Cutting a benzenoid C₃₀H₁₆ dianion of eight rings into fragments: lower bounds in the Hubbard model

The neutral parent is C₃₀H₁₆, with the SMILES c1cc2ccc3cc4c(cc5ccc6cccc7ccc4c5c67)c4ccc(c1)c2c34. Its 30 carbons, numbered in that order, have one π orbital each, and the 37 bonds are 1–2–…–23, 24–25–26–27–28, 29–30, 1–28, 3–29, 6–30, 8–21, 9–24, 11–22, 14–23, 18–23, 24–30 and 27–29. The Hamiltonian is H = −t Σ hᵢⱼ + U Σ nᵢ↑nᵢ↓, where hᵢⱼ = Σσ (c†ᵢσ cⱼσ + h.c.) hops along a bond. Here t = 1 and U = 2, so energies are in units of t.

We bound E₀, the lowest energy of this finite lattice model with 32 π electrons, using interacting pieces of at most six atoms.

Bounds are rounded outwards (lower ones down, upper ones up), unless marked “about”. Gaps and percentages come from the printed numbers.

From above, the best determinant found, which breaks spin symmetry with |n↑ − n↓| up to 0.06, gives −25.112 and a matrix-product state of bond dimension 300 gives E₀ ≤ −26.839, with a hopping energy of −40.4. For a lower bound, put xᵢ = nᵢ − 1 and qᵢ = xᵢ²/2. Since Σxᵢ = 2, the on-site terms equal 2Σqᵢ + 2, and any multiple μ(Σxᵢ − 2) can be subtracted. If H is cut into pieces, E₀ is at least the sum of their lowest eigenvalues, each taken over all electron numbers N and spins S (Anderson's bound).

Start with the hexagons. Each term is shared equally among those of the eight pieces that contain it. Here μ = 1.2, which leaves a constant of 4.4. Like pieces share a row.

piece | how many | N, S | energy ≥
−(h₁₂ + h₁,₂₈ + h₂₃ + h₂₇,₂₈) − 0.5(h₃,₂₉ + h₂₇,₂₉) + 2(q₁ + q₂ + q₂₈) + q₃ + q₂₇ + (2/3)q₂₉ − 1.2(x₁ + x₂ + x₂₈) − 0.6(x₃ + x₂₇) − 0.4x₂₉ | 2 | 7, 1/2 | −4.994
−(h₃₄ + h₄₅ + h₅₆) − 0.5(h₃,₂₉ + h₆,₃₀ + h₂₉,₃₀) + q₃ + q₆ + 2(q₄ + q₅) + (2/3)(q₂₉ + q₃₀) − 0.6(x₃ + x₆) − 1.2(x₄ + x₅) − 0.4(x₂₉ + x₃₀) | 4 | 6, 0 | −4.534
−(h₆₇ + h₇₈ + h₉,₂₄) − 0.5(h₆,₃₀ + h₈₉ + h₂₄,₃₀) + q₆ + q₈ + q₉ + q₂₄ + 2q₇ + (2/3)q₃₀ − 0.6(x₆ + x₈ + x₉ + x₂₄) − 1.2x₇ − 0.4x₃₀ | 2 | 7, 1/2 | −4.750

So E₀ ≥ 4.4 − 2×4.994 − 4×4.534 − 2×4.750 = −33.224. The pieces' ground states disagree: ⟨h₃,₂₉⟩ is 0.81 in {1, 2, 3, 27, 28, 29} but 1.03 in {3, 4, 5, 6, 29, 30} (the symmetry-averaged trial state has 1.02), and ⟨q₂₃⟩ is 0.166 in {14, 15, 16, 17, 18, 23} but 0.203 in {18, 19, 20, 21, 22, 23} (the trial state has 0.199). Moving a little of a term to the piece where it contributes the higher energy raises the sum.

The next table tunes the shares, then adds a free-electron piece that spans the whole graph (its minimum is −Σ|one-electron levels|), and then lets overlapping pieces trade terms Sᵢ·Sⱼ, xᵢxⱼ and longer hops that cancel in the sum. Each entry has its own tuned μ.

pieces | how many | atoms in each | equal | tuned | free piece | trades | gap/hopping energy | seconds
bonds | 37 | 2 | −54.62 | −54.26 | −35.39 | −35.39 | 21% | 5.0
stars (an atom and its neighbours) | 30 | 3–4 | −33.83 | −31.60 | −31.11 | −30.44 | 8.9% | 9.1
connected triples | 58 | 3 | −38.58 | −37.23 | −32.66 | −32.04 | 13% | 16
hexagons | 8 | 6 | −33.06 | −32.93 | −30.61 | −30.13 | 8.1% | 22
connected sets of four | 106 | 4 | −38.76 | −31.18 | −30.73 | −29.71 | 7.1% | 150
bonds with all their neighbours | 37 | 4–6 | −33.98 | −30.79 | −30.32 | −28.65 | 4.5% | 110

For the bonds with all their neighbours, the three steps remove 45%, 7% and 23% of the equal shares' gap. The connected sets of four end above the hexagons, although the latter have up to six atoms. Without the free piece, the tuned bonds do worse than simply dropping U, which gives about −42.21.

Here is a whole certificate on the hexagons, with the shares from the column “free piece” rounded. Here μ = 0.8, which leaves a constant of 3.6. Copies are images under the twofold symmetry of H. A piece's slack is its mean in the symmetry-averaged trial state less its bound.

piece | copies | N, S | energy ≥ | slack
−0.95h₁₂ − 0.9h₁,₂₈ − 0.55h₂₃ − 0.2(h₃,₂₉ + h₂₇,₂₉) − 0.5h₂₇,₂₈ + 2(q₁ + q₂ + q₂₈) + 1.05(q₃ + q₂₇) + 0.65q₂₉ − 0.7(x₁ + x₂) − 0.35x₃ − 0.3x₂₇ − 0.75x₂₈ − 0.2x₂₉ | 2 | 7, 1/2 | −2.701 | 0.294
−0.5(h₃₄ + h₅₆) − 0.2(h₃,₂₉ + h₂₉,₃₀) − 0.75h₄₅ − 0.25h₆,₃₀ + 0.95q₃ + 2(q₄ + q₅) + 1.15q₆ + 0.65q₂₉ + 0.8q₃₀ − 0.35x₃ − 0.7(x₄ + x₅) − 0.4x₆ − 0.25(x₂₉ + x₃₀) | 2 | 7, 1/2 | −1.795 | 0.378
−0.4h₆₇ − 0.2(h₆,₃₀ + h₈₉) − 0.45h₇₈ − 0.15h₉,₂₄ − 0.1h₂₄,₃₀ + 0.85q₆ + 2q₇ + 1.35q₈ + 0.65q₉ + 0.5q₂₄ + 0.45q₃₀ − 0.25(x₆ + x₉) − 0.7x₇ − 0.35x₈ − 0.2x₂₄ − 0.15x₃₀ | 2 | 7, 1/2 | −1.001 | 0.396
−0.5(h₁₈,₁₉ + h₂₀,₂₁) − 0.25(h₁₈,₂₃ + h₂₁,₂₂) − 0.75h₁₉,₂₀ − 0.2h₂₂,₂₃ + 0.95q₁₈ + 2(q₁₉ + q₂₀) + 1.5q₂₁ + 0.75q₂₂ + 0.7q₂₃ − 0.4x₁₈ − 0.7(x₁₉ + x₂₀) − 0.45x₂₁ − 0.3x₂₂ − 0.25x₂₃ | 2 | 7, 1/2 | −1.800 | 0.381
−0.05(h₁₂ + h₁₅,₁₆) − 0.1(h₁,₂₈ + h₁₆,₁₇) − 0.45(h₂₃ + h₁₄,₁₅) − 0.5(h₃₄ + h₅₆ + h₁₁,₁₂ + h₁₃,₁₄ + h₁₇,₁₈ + h₁₈,₁₉ + h₂₀,₂₁ + h₂₄,₂₅ + h₂₆,₂₇ + h₂₇,₂₈) − 0.6(h₃,₂₉ + h₆₇ + h₈₉ + h₁₀,₁₁ + h₁₄,₂₃ + h₂₂,₂₃ + h₂₉,₃₀) − 0.25(h₄₅ + h₁₂,₁₃ + h₁₉,₂₀ + h₂₅,₂₆) − 0.55(h₆,₃₀ + h₇₈ + h₉,₁₀ + h₁₁,₂₂ + h₁₈,₂₃ + h₂₇,₂₉) − 0.85(h₈,₂₁ + h₉,₂₄) − 0.65(h₂₁,₂₂ + h₂₄,₃₀) − 0.1(x₁ + x₂ + x₃ + x₄ + x₅ + x₇ + x₁₀ + x₁₂ + x₁₃ + x₁₄ + x₁₅ + x₁₆ + x₁₈ + x₁₉ + x₂₀ + x₂₂ + x₂₃ + x₂₅ + x₂₆ + x₂₇ + x₂₉ + x₃₀) − 0.15(x₆ + x₁₁ + x₂₁ + x₂₄) − 0.2(x₈ + x₉) − 0.05(x₁₇ + x₂₈) | 1 | free | −19.836 | 1.094

So E₀ ≥ 3.6 − 2×2.701 − 2×1.795 − 2×1.001 − 2×1.800 − 19.836 = −30.830. The slacks of all copies add up to 3.992, which is this certificate's gap up to rounding, and 27% of that lies in the free piece. The best entry in the table of all the cuts gives −28.65 ≤ E₀ ≤ −26.839.